Glauber dynamics of the Ising ferromagnet in a field on the pyrochlore lattice

Every site of the pyrochlore lattice (each site has 6 neighbours) has a spin + or −. A configuration's weight has a factor 5/4 per bond with equal spins and 5 per +. At rate 1 each site is redrawn given the rest. Bound the generator's least nonzero decay rate Δ, for all large periodic systems whose sides are multiples of 6 cells.

All bounds and ranges are rounded outwards (lower limits down, upper ones up). The percentage width comes from the printed bounds.

Dobrushin's bound. A one-site difference between two coupled copies heals at rate 1. It spreads to a neighbour no faster than its influence, the total variation by which it changes that neighbour's law. So Δ ≥ 1 − Σ influence. Throughout, outside neighbours are treated as independent, even if shared or adjacent, which only adds cases. A site's law, as one neighbour (the partner) changes, with one row for each value of its odds:
other neighbours | odds +:− without the partner | P(+) if the partner is +, − | influence (decimals rounded up)
+++++ | 15625:1024 | 78125/82221, 3125/3381 | 0.0260
++++− | 625:64 | 3125/3381, 125/141 | 0.0378
+++−− | 25:4 | 125/141, 5/6 | 5/94
++−−− | 4:1 | 5/6, 16/21 | 1/14
+−−−− | 64:25 | 16/21, 256/381 | 80/889
−−−−− | 1024:625 | 256/381, 4096/7221 | 0.1047
With the largest influences rounded up, 1 − (6·0.1047) gives Δ ≥ 0.3718.

Pairs. Minus the generator is a sum H of projectors hₓ = 1 − (conditional average over site x), which commute unless adjacent, so H² ≥ H + Σ{h,h′} over bonds. Also {h,h′} ≥ −c(h + h′), with c the two sites' maximal correlation given the rest. The largest distinct values:
their odds without each other | joint weights | c²
1024:625, 1024:625 | [[1048576,512000], [512000,390625]] | 0.01096
So the largest c equals the largest influence, and this gains nothing on Dobrushin.

The coefficient of h may depend on the other sites, which h leaves alone. An exact check shows {h,h′} + ah + a′h′ ≥ 0 with these a, listed by the site's odds without its partner, for partner +, −:
15625:1024 → 0.04, −0.03; 625:64 → 0.06, −0.05; 1024:625 → 1.16, 0.04; 25:4 → 0.08, −0.06; 64:25 → 0.29, −0.18; 4:1 → 0.14, −0.08
Over its bonds, a site's a add up to 6·0.04 = 0.24 amid ++++++; −0.03 + 5·0.06 = 0.27 amid +++++−; −2·0.05 + 4·0.08 = 0.22 amid ++++−−; −3·0.06 + 3·0.14 = 0.24 amid +++−−−; 2·0.29 − 4·0.08 = 0.26 amid ++−−−−; 1.16 − 5·0.18 = 0.26 amid +−−−−−; 6·0.04 = 0.24 amid −−−−−−. The largest possible sum is 0.27, so Δ ≥ 0.73.

Clusters. A semidefinite program shares the products in H² among the bonds and the connected sets of k sites, so that each set's Σb{h,h′} + Σah is ≥ 0 for every boundary. Then Δ ≥ 1 − Σa, summed over the sets that contain a site.
k | shapes | boundary cases | Δ ≥ (each a constant) | Δ ≥ (each a depends on the neighbours) | unknowns in the latter | seconds
2 | 1 | 21 | 0.3719 | 0.786 | 12 | 0.03
3 | 2 | 161 | 0.430 | 0.798 | 57 | 0.4
4 | 3 | 881 | 0.512 | 0.805 | 125 | 15
Without the positive products of non-neighbours, k = 4 gives 0.797.

Upper bound. Δ ≤ ⟨H²⟩/⟨H⟩ for any test function. Take Σεₓuₓ, with u = 1, −1 on +, − and ε of one sign. With dₓ = hₓuₓ, the ratio is 1 + 2Σ_bonds Re(ε*ε′)⟨dd′⟩/Σ_sites |ε|²⟨d²⟩. Each average lies between its extremes over all boundary conditions of a surrounding patch:
patch | ⟨d²⟩ | ⟨dd′⟩ | Δ ≤
10 sites (0.04 s) | 0.221 to 0.305 | −0.0127 to −0.0066 | 0.871
14 sites (0.05 s) | 0.221 to 0.285 | −0.0109 to −0.0066 | 0.862
20 sites (1 s) | 0.222 to 0.255 | −0.0094 to −0.0067 | 0.843
Per cell, the last is 1 + (−24·0.0067)/(4·0.255). So 0.805 ≤ Δ ≤ 0.843, a width of 4.5% of the upper bound.